Rydberg blockade on a 10-site patch of the square lattice, at detuning Δ = 0

10 atoms sit on a square grid of spacing 1 (dots are empty):
  .  1  2  .
  3  4  5  .
  6  7  8  9
  .  . 10  .
A radius of 1.2 blockades 12 pairs: 1–2, 1–4, 2–5, 3–4, 3–6, 4–5, 4–7, 5–8, 6–7, 7–8, 8–9, 8–10. No such pair may be doubly excited. In units of half the Rabi frequency, H = −Σ σˣᵢ − Δk on the allowed configurations, where k counts excited atoms and Δ = 0. Bound the lowest energy E₀.

Bounds, including those on Hψ/ψ, ⟨k⟩ and the cliques' levels, are rounded outwards (lower ones down, upper ones up). Widths come from the printed bounds.

Keeping the blockade only inside the cliques {1,4}, {2,5}, {3}, {6,7}, {8,9}, {10} enlarges the space, which can only lower the energy. Each clique is then a superatom whose drive grows as √size, with lowest level −√2 > −1.415 and −√1 = −1, so E₀ ≥ −4×1.415 − 2×1 = −7.66.

Off-diagonal elements are ≤ 0, so E₀ ≥ min Hψ/ψ for any ψ > 0 (Barta). The N(k) configurations with k excitations leave at most F(k) atoms free to be excited. Take ψ = 0.76ᵏ. Then Hψ/ψ (last column) is lowest for an excited set that leaves the most free:
k | N | such a set | its free atoms | F | −k/0.76 − 0.76F ≥
0 | 1 | {} | {1…10} | 10 | −7.6
1 | 10 | {9} | {1…7,10} | 8 | −7.4
2 | 33 | {9,10} | {1…7} | 7 | −7.96
3 | 46 | {1,5,9} | {3,6,7,10} | 4 | −6.99
4 | 29 | {1,5,9,10} | {3,6,7} | 3 | −7.55
5 | 9 | {1,3,5,7,9} | {10} | 1 | −7.34
6 | 1 | {1,3,5,7,9,10} | {} | 0 | −7.9
So this ψ gives E₀ ≥ −7.96. From above, ψ = 0.75ᵏ weights the rows by N×0.5625ᵏ ≈ 1, 5.63, 10.4, 8.19, 2.90, 0.507, 0.0317. The unrounded weights give ⟨k⟩ ≥ 2.279, so E₀ ≤ −(2/0.75)⟨k⟩ ≤ −6.07.

Now let ψ be any function of k. Barta gives E₀ ≥ −7.45 if every ratio r(k) = ψ(k+1)/ψ(k) has F(k)r(k) ≤ 7.45 − k/r(k−1). Rounding each down:
  r(0) = 7.45/10 → 0.745
  r(1) = (7.45 − 1/0.745)/8 → 0.763
  r(2) = (7.45 − 2/0.763)/7 → 0.689
  r(3) = (7.45 − 3/0.689)/4 → 0.773
  r(4) = (7.45 − 4/0.773)/3 → 0.758
  r(5) = (7.45 − 5/0.758)/1 → 0.853
and finally 7.45 − 6/0.853 ≈ 0.42 ≥ 0. This is a tridiagonal eigenproblem with squared off-diagonals (k+1)F(k) = 10, 16, 21, 16, 15, 6. Rayleigh's upper bound replaces F(k) by its mean (k+1)N(k+1)/N(k), giving 10, 2²×33/10 ≈ 13.2, 3²×46/33 ≈ 12.5, 4²×29/46 ≈ 10.1, 5²×9/29 ≈ 7.76, 6²×1/9 ≈ 4.00.

Or each excited atom brings its own factor:
atoms | neighbours | factor | true occupation ≈
9, 10 | 9: {8} | 0.89 | 0.48
1, 3 | 1: {2,4} | 0.8 | 0.35
2, 6 | 2: {1,5} | 0.6 | 0.10
5, 7 | 5: {2,4,8} | 0.8 | 0.34
4 | 4: {1,3,5,7} | 0.6 | 0.04
8 | 8: {5,7,9,10} | 0.45 | 0.01
Of the 129 configurations, none is worse than the first of these three:
  {9,10} excited, {1…7} free: −2/0.89 − 4×0.8 − 3×0.6 ≥ −7.248
  {2,4,6,9,10} excited, none free: −3/0.6 − 2/0.89 ≥ −7.248
  {1,3,5,7,9,10} excited, none free: −4/0.8 − 2/0.89 ≥ −7.248
So E₀ ≥ −7.248, against −7.96 with one factor.

Barta's and Rayleigh's bounds, each optimized separately, with parameters counted after symmetry and widths relative to the 6.3729 that driving provably gains:
  ψ(k), from the two tridiagonal eigenvalues (6 parameters): [−7.4434, −6.1133], 21%
  a factor per excited atom (6 parameters): [−7.2361, −6.3511], 14%
  × a function of k (11 parameters): [−7.0232, −6.3561], 10%
  × a factor per free atom (16 parameters): [−6.4503, −6.3717], 1.2%
  × pair factors at distance 2 in the blockade graph (23 parameters): [−6.4250, −6.3720], 0.83%
  eigenvector (all 129 configurations): [−6.3730, −6.3729]

Eigenvectors also give E₀ ≥ −5.7766 at Δ = −0.25 and −7.0691 at 0.25. By concavity in Δ, the ground state's ⟨k⟩ lies between 4(6.3729 − 5.7766) = 2.3852 and 4(7.0691 − 6.3729) = 2.7848.